A two-dimensional donor in a disc with a magnetic field: local-energy bounds

In effective atomic units, H = ½(−i∇ + A)² − 1/r acts in the 2D continuum region r < 1, with ψ = 0 at r = 1. The vector potential A_φ = r describes a uniform field B = 2. States go as e^(imφ). Bound E, the lowest level with m = −1, from both sides. Levels are counted within that sector.

Bounds, including intermediate ones, are rounded outwards (lower ones down, upper ones up). Gaps and shortfalls come from the printed numbers.

Here ½(m/r + A_φ)² = 0.5/r² − 1 + ½r². The terms −1 + ½r² are at least −1. Removing the wall at r = 1 lowers every level, to the Coulomb level n = 1 + 1/2 = 3/2, so E ≥ −1²/(2·1.5²) − 1 ≥ −1.223. A share 0.17 of the kinetic energy holds −1/r above its level n = 3/2, −(2/9)/0.17. The other 0.83 sees the empty cavity, whose lowest level exceeds 7.34, so E ≥ 0.83·7.34 − (2/9)/0.17 − 1 ≥ 3.785. The tangent 1/r ≤ (7/32)/r² + 8/7 turns the empty cavity's Bessel order 1 into 3/4. That function's first positive zero exceeds 3.491, so E ≥ 3.491²/2 − 8/7 − 1 ≥ 3.950.

Put r = x and write the radial function as r f(x). On 0 < x < 1,
  Hf = [−x f″ − 3f′ − (2 + 2x − x³)f]/(2x).
The boundary condition is f(1) = 0. If f > 0 inside, E lies between the extremes of the local energy e = Hf/f (Barta). For e to stay finite, f needs f′(0) = −(2/3)f(0) (the cusp) and f″(1) = −3f′(1).

Degree 3 allows:
  f = (1 − x)(3 + x − 2x²) = 3 − 2x − 3x² + 2x³,
  f′ = −2 − 6x + 6x²,
  f″ = −6 + 12x,
  2x·Hf = 22x − 20x² + 5x³ − 6x⁴ − 3x⁵ + 2x⁶,
  e = (22 + 2x + 7x² + x³ − 2x⁴)/(6 + 2x − 4x²).
Expand both polynomials in x^j(1 − x)^(4 − j):
j | numerator | denominator | ratio
0 | 22 | 6 | 3.67
1 | 90 | 26 | 3.46
2 | 145 | 38 | 3.82
3 | 109 | 22 | 4.95
4 | 30 | 4 | 7.50
The denominators are positive, so f has no other zero and e is a weighted mean of the ratios. Rows 1 and 4 prove 3.46 ≤ E ≤ 7.50.

Degree 8 does better:
  f = (1 − x)(687 + 229x − 584x² − 145x³ + 206x⁴ + 63x⁵ − 78x⁶ + 16x⁷) = 687 − 458x − 813x² + 439x³ + 351x⁴ − 143x⁵ − 141x⁶ + 94x⁷ − 16x⁸,
  f′ = −458 − 1626x + 1317x² + 1404x³ − 715x⁴ − 846x⁵ + 658x⁶ − 128x⁷,
  f″ = −1626 + 2634x + 4212x² − 2860x³ − 4230x⁴ + 3948x⁵ − 896x⁶,
  2x·Hf = 6046x − 4043x² − 6989x³ + 2967x⁴ + 5539x⁵ − 4915x⁶ + 1725x⁷ − 299x⁸ − 109x⁹ + 94x¹⁰ − 16x¹¹,
  e = (6046 + 2003x − 4986x² − 2019x³ + 3520x⁴ − 1395x⁵ + 330x⁶ + 31x⁷ − 78x⁸ + 16x⁹)/(1374 + 458x − 1168x² − 290x³ + 412x⁴ + 126x⁵ − 156x⁶ + 32x⁷).
Expand both polynomials in x^j(1 − x)^(9 − j):
j | numerator | denominator | ratio
0 | 6046 | 1374 | 4.40029
1 | 56417 | 12824 | 4.39933
2 | 228694 | 51960 | 4.40135
3 | 527027 | 119774 | 4.40018
4 | 760664 | 172916 | 4.39904
5 | 713416 | 162140 | 4.40000
6 | 435092 | 98852 | 4.40145
7 | 166600 | 37850 | 4.40159
8 | 36416 | 8274 | 4.40126
9 | 3468 | 788 | 4.40102
Rows 4 and 7, rounded outwards, prove 4.39903 ≤ E ≤ 4.40159. Subdivision sharpens that to 4.40005 ≤ E ≤ 4.40127, with e least near x = 0.07.

The next level in the sector is Δ ≈ 16.7 higher. Polynomials fitted to flatten e about a numerical solution's energy, checked exactly, give:
degree | lower | upper | gap/Δ | seconds
5 | 4.30 | 4.51 | 0.013 | 0.008
7 | 4.3983 | 4.4027 | 2.6e-4 | 0.01
9 | 4.400437 | 4.400497 | 3.6e-6 | 0.02
11 | 4.40046689 | 4.40046749 | 3.6e-8 | 0.02

At E ≈ 4.400 the eigenfunction's series begins 1 − 0.667x − 1.18x² + 0.638x³ + 0.521x⁴ − 0.246x⁵, and f/687 begins 1 − 0.667x − 1.18x² + 0.639x³ + 0.511x⁴ − 0.208x⁵. The printed f of degree 8 has ⟨r⟩ ≈ 0.5342, against 0.5342 for the eigenfunction (both uncertified). Its bounds are 7.3e-5 Δ apart, while its mean energy agrees with E to 1e-8 Δ. The comparison bounds fall short of the best upper bound by 0.34 Δ (free atom), 0.037 Δ (shared kinetic energy) and 0.027 Δ (inverse-square tangent).

The sector's lowest level of H + g/r is concave in g, with slope ⟨1/r⟩. Local-energy bounds put it above 4.6154 at g = 0.1, above 4.1845 at g = −0.1 and below 4.4005 at g = 0. The two chords give 2.149 ≤ ⟨1/r⟩ ≤ 2.160.